Spectral gap of a quantum graph with 14 vertices and 19 wires

The wires are BC, BD, DK, EH, EL, GI, HK, IJ, JK, JN of length 1; AC, AF, DE of length 2; AB, CF, CI, DG, FH, GM of length 4. The Hamiltonian is −d²/dx², with ψ continuous and outgoing slopes that add up to zero at each vertex, so λ₁ = 0. Bound the gap λ₂. Does deleting a wire raise it or lower it?

Bounds are rounded outwards (lower ones down, upper ones up). Percentages and ratios come from the printed bounds.

Cutting EL, GM or JN disconnects the graph, so rearrangement compares it only with an interval of the same length 40 (Nicaise): λ₂ ≥ π²/1600 ≥ 0.00616.

From above, take ψ linear on each wire, with A = −4, B = −2, C = −3, D = 0, E = −1, F = −4, G = 6, H = −1, I = 3, J = 2, K = 0, L = −1, M = 12, N = 2.

wire | ℓ | ∫ψ′² | ∫ψ | ∫ψ²
AB | 4 | 1 | −12 | 112/3
AC | 2 | 1/2 | −7 | 74/3
AF | 2 | 0 | −8 | 32
BC | 1 | 1 | −5/2 | 19/3
BD | 1 | 4 | −1 | 4/3
CF | 4 | 1/4 | −14 | 148/3
CI | 4 | 9 | 0 | 12
DE | 2 | 1/2 | −1 | 2/3
DG | 4 | 9 | 12 | 48
DK | 1 | 0 | 0 | 0
EH | 1 | 0 | −1 | 1
EL | 1 | 0 | −1 | 1
FH | 4 | 9/4 | −10 | 28
GI | 1 | 9 | 9/2 | 21
GM | 4 | 9 | 36 | 336
HK | 1 | 1 | −1/2 | 1/3
IJ | 1 | 1 | 5/2 | 19/3
JK | 1 | 4 | 1 | 4/3
JN | 1 | 0 | 2 | 4
all | 40 | 103/2 | 0 | 1832/3

Its mean is zero, so λ₂ ≤ (103/2)/(1832/3) = 309/3664 ≤ 0.08434.

On all such functions, ∫ψ′² − 0.081∫ψ² has the diagonal (1.034, 2.088, 1.703, 2.534, 2.392, 0.73, 1.257, 2.088, 2.088, 2.919, 2.919, 0.973, 0.142, 0.973) and the off-diagonals −1.0135 for ℓ = 1, −0.527 for ℓ = 2 and −0.304 for ℓ = 4. Of its pivots 1.03, 2.00, 0.751, 1.55, 2.21, −0.388, 1.23, 2.03, 1.47, 2.22, 2.05, 0.437, 0.016, 0.072, one is negative, so these functions' gap exceeds 0.081. The rest of a general ψ vanishes at the vertices, adds its energy without a cross term, and costs at least π²/16. By Cauchy–Schwarz, 1/λ₂ ≤ 1/0.081 + 16/π², so λ₂ ≥ 0.07159. Dividing the wires into equal elements, the same two arguments give:

length | nodes | lower | upper | width/upper | time
1 | 35 | 0.07474 | 0.07532 | 0.77% | 2 ms
1/2 | 75 | 0.07482 | 0.07497 | 0.20% | 5 ms
1/4 | 155 | 0.074842 | 0.074879 | 0.049% | 20 ms
1/8 | 315 | 0.0748475 | 0.0748565 | 0.012% | 80 ms

On a wire of length ℓ, a solution of energy k² is fixed by its end values, which allows an exact count. The number of levels below k² is Σ⌊kℓ/π⌋ plus the number of negative Gaussian pivots of the vertex matrix with diagonal Σ cot kℓ and off-diagonals −1/sin kℓ.

Here every kℓ is below π, so only the pivots count.

k | pivots, A to N | count
0.27358 | 3.80, 7.31, 2.77, 5.72, 8.12, −1.38, 4.51, 7.48, 5.44, 8.17, 7.57, 1.62, 0.047, 0.0020 | 1
0.27359 | 3.80, 7.31, 2.77, 5.72, 8.12, −1.38, 4.51, 7.48, 5.44, 8.17, 7.57, 1.62, 0.047, −0.0015 | 2

The count alone gives 0.0748460 ≤ λ₂ ≤ 0.0748515, and its lower bound is 12 times the first one. The elements' best lower bound is sharper, so in all 0.0748475 ≤ λ₂ ≤ 0.0748515.

Deleting a wire removes both a connection and some length. The same count is repeated for each wire that lies on a loop.

deleted | trial ψ at its vertices | new λ₂ ≥ | new λ₂ ≤ | change of midpoint
CI | −3, 3 | 0.058939 | 0.058940 | −21%
DG | 0, 6 | 0.063486 | 0.063487 | −15%
FH | −4, −1 | 0.067713 | 0.067714 | −9.5%
GI | 6, 3 | 0.039919 | 0.039920 | −47%
AB | −4, −2 | 0.077298 | 0.077300 | +3.3%
BD | −2, 0 | 0.047109 | 0.047110 | −37%
JK | 2, 0 | 0.056065 | 0.056066 | −25%
AC | −4, −3 | 0.073836 | 0.073837 | −1.4%
BC | −2, −3 | 0.071583 | 0.071584 | −4.4%
CF | −3, −4 | 0.079925 | 0.079926 | +6.8%
DE | 0, −1 | 0.074398 | 0.074400 | −0.60%
HK | −1, 0 | 0.066572 | 0.066574 | −11%
IJ | 3, 2 | 0.060349 | 0.060350 | −19%
AF | −4, −4 | 0.078733 | 0.078734 | +5.2%
DK | 0, 0 | 0.073804 | 0.073806 | −1.4%
EH | −1, −1 | 0.074655 | 0.074656 | −0.26%

Among these, the largest rise is 6.8%, for CF, and the largest fall is 47%, for GI.